Lower bounds from smaller clusters, for p p p̄ π⁻ μ⁻

Five point charges move in continuous three-dimensional space, with H = Σ pᵢ²/2mᵢ + Σᵢ<ⱼ qᵢqⱼ/rᵢⱼ and ħ = 1. Particles 1 to 5 are p, p, p̄, π⁻, μ⁻, with charges +1, +1, −1, −1, −1 and masses 8.88, 8.88, 8.88, 1.321, 1 in muon masses, so that energies are in muonic hartree. Only Coulomb forces act, and nothing decays. E is the bottom of the spectrum, at zero total momentum, with identical particles symmetric in space. Labels such as 13 name groups of particles. Bound E by splitting H.

Bounds are rounded outwards (lower ones down, upper ones up). Gaps, and percentages of them, come from the printed numbers.

If H is split into pieces, E is at least the sum of their ground energies. An attraction −g/r with kinetic energy νk²/2, where the momentum k is conjugate to the separation, has the ground energy −g²/(2ν). An isolated pair has ν = 1/mᵢ + 1/mⱼ:
attracting pairs | g | ν | energy alone
13, 23 | 1 | 1/8.88 + 1/8.88 | −2.22
14, 24 | 1 | 1/8.88 + 1/1.321 | −0.5750
15, 25 | 1 | 1/8.88 + 1 | −0.4494

Drop the repulsions (12, 34, 35, 45) and divide each particle's kinetic energy equally among its attractions. Rounded down, the pairs get ν₁₃ = ν₂₃ = 0.09384; ν₁₄ = ν₂₄ = 0.4160; ν₁₅ = ν₂₅ = 0.5375, so E ≥ −½[2 × 1/0.09384 + 2 × 1/0.4160 + 2 × 1/0.5375] ≥ −14.9208. Better, particle 1 gives all to 13; 2 gives all to 23; 3 gives 0.5 to 13 and 0.5 to 23; 4 gives 0.5 to 14 and 0.5 to 24; 5 gives 0.5 to 15 and 0.5 to 25. Then ν₁₃ = ν₂₃ = 0.1689; ν₁₄ = ν₂₄ = 0.3785; ν₁₅ = ν₂₅ = 0.5, and E ≥ −½[2 × 1/0.1689 + 2 × 1/0.3785 + 2 × 1/0.5] ≥ −10.5627.

At zero total momentum p₁ can be eliminated, and any combination Σcₙpₙ with cⱼ − cᵢ = 1 (and c₁ = 0) is conjugate to the separation of i and j. A semidefinite program picks
k₁₃ = 0.706p₂ + p₃ + 0.485p₄ + 0.494p₅, ν₁₃ = 0.2
k₁₄ = 0.133p₂ + 0.091p₃ + p₄ + 0.097p₅, ν₁₄ = 0.461
k₁₅ = 0.087p₂ + 0.061p₃ + 0.064p₄ + p₅, ν₁₅ = 0.571
k₂₃ = −0.706p₂ + 0.294p₃ − 0.221p₄ − 0.212p₅, ν₂₃ = 0.2
k₂₄ = −0.133p₂ − 0.042p₃ + 0.867p₄ − 0.036p₅, ν₂₄ = 0.461
k₂₅ = −0.087p₂ − 0.026p₃ − 0.023p₄ + 0.913p₅, ν₂₅ = 0.571
To three decimals, Σνk² is 0.224p₂² + 0.224p₃² + 0.867p₄² + 1.11p₅² + 0.224p₂·p₃ + 0.224p₂·p₄ + 0.224p₂·p₅ + 0.223p₃·p₄ + 0.225p₃·p₅ + 0.224p₄·p₅, and twice the kinetic energy is 0.225p₂² + 0.225p₃² + 0.87p₄² + 1.113p₅² + 0.225p₂·p₃ + 0.225p₂·p₄ + 0.225p₂·p₅ + 0.225p₃·p₄ + 0.225p₃·p₅ + 0.225p₄·p₅. Unrounded, the latter minus the former is positive semidefinite. So E ≥ −½[2 × 1/0.2 + 2 × 1/0.461 + 2 × 1/0.571] ≥ −8.9206.

A triple can also keep part of a repulsion. Each takes a positive part of the kinetic form, which fixes its three ν (rounded here, with their shares of the isolated values; the rest of each is spent in triples that lack that pair). Its energy is at least inf (hφ)/φ for its Hamiltonian h and any φ > 0 (Barta). Here log φ is a polynomial of 255 terms in compactified distances, and Bernstein expansions verify the infimum. With optimized shares:
134 (and likewise 234): potential −0.21/r₁₃ − 0.5/r₁₄ + 0.5/r₃₄, with ν₁₃ = 0.04976 (22%), ν₁₄ = 0.28210 (32%), ν₃₄ = 0.09490 (11%). Its pair 13 alone would have −0.4431, and the triple is above −0.44967.
135 (and likewise 235): potential −0.18/r₁₃ − 0.51/r₁₅ + 0.5/r₃₅, with ν₁₃ = 0.04209 (19%), ν₁₅ = 0.33724 (30%), ν₃₅ = 0.14105 (13%). Its pair 15 alone would have −0.3856, and the triple is above −0.39406.
145 (and likewise 245): potential −0.34/r₁₄ − 0.42/r₁₅ + 0.5/r₄₅, with ν₁₄ = 0.1955 (22%), ν₁₅ = 0.2983 (27%), ν₄₅ = 0.3000 (17%). Its pair 14 alone would have −0.2957, and the triple is above −0.29622.
123: potential −0.61/r₁₃ − 0.61/r₂₃ + 0.71/r₁₂, with ν₁₃ = 0.1301 (58%), ν₂₃ = 0.1301 (58%), ν₁₂ = 0.0132 (5.9%). Its pair 13 alone would have −1.430, and the triple is above −1.44151.
124: potential −0.16/r₁₄ − 0.16/r₂₄ + 0.2/r₁₂, with ν₁₄ = 0.1296 (15%), ν₂₄ = 0.1296 (15%), ν₁₂ < 0.0001. Its pair 14 alone would have −0.09877, and the triple is above −0.09906.
125: potential −0.07/r₁₅ − 0.07/r₂₅ + 0.09/r₁₂, with ν₁₅ = 0.06730 (6.0%), ν₂₅ = 0.06730 (6.0%), ν₁₂ < 0.00001. Its pair 15 alone would have −0.03640, and the triple is above −0.03648.
So E ≥ −2 × 0.44967 − 2 × 0.39406 − 2 × 0.29622 − 1.44151 − 0.09906 − 0.03648 ≥ −3.8570.

From above, 300 correlated Gaussians give E ≤ −2.9079, in ball arithmetic. Relative to that energy:
pieces | E ≥ | gap | seconds
pairs, equal shares | −14.9208 | 413% | –
pairs, tuned shares | −10.5627 | 263% | –
pairs, mixed momenta | −8.9206 | 207% | 0.06
triples | −3.8570 | 33% | 130
Thus −3.8570 ≤ E ≤ −2.9079, from the row for triples. Triples close 84% of the gap that pairs leave.

The rest is uncertified. The triples' own trial energies add up to −3.8140, so up to about 4.5% of their gap comes from bounding them, and the rest from the splitting. With the repulsions dropped, the best triples would give about −8.67. In the Gaussian state the repulsion is 1.44 (12), 0.909 (34), 0.0131 (35) and 0.0130 (45), or 40% of the pairs' gap of 6.0127. Each triple's mean in that state exceeds its bound. The last column is the loss, relative to |E|, of the best splitting without that triple and its copies.
triple | mean | excess, over all copies | loss without it
134 (×2) | −0.31272 | 0.27390 | 20%
135 (×2) | −0.32007 | 0.14798 | 12%
145 (×2) | −0.21995 | 0.15254 | 8.1%
123 | −1.37545 | 0.06606 | 46%
124 | 0.04501 | 0.14407 | 2.5%
125 | 0.12800 | 0.16448 | 0.78%

The relaxations' optimal ⟨1/r⟩, beside the Gaussian state's:
pairs | coupling | pairs' optimum | triples' optimum | Gaussians
12 | +1 | dropped | 0.35 | 1.44
13, 23 | −1 | 5.00 | 2.5 | 3.05
14, 24 | −1 | 2.17 | 0.84 | 1.03
15, 25 | −1 | 1.75 | 0.74 | 0.0131
34 | +1 | dropped | 0.14 | 0.909
35 | +1 | dropped | 0.13 | 0.0131
45 | +1 | dropped | not resolved | 0.0130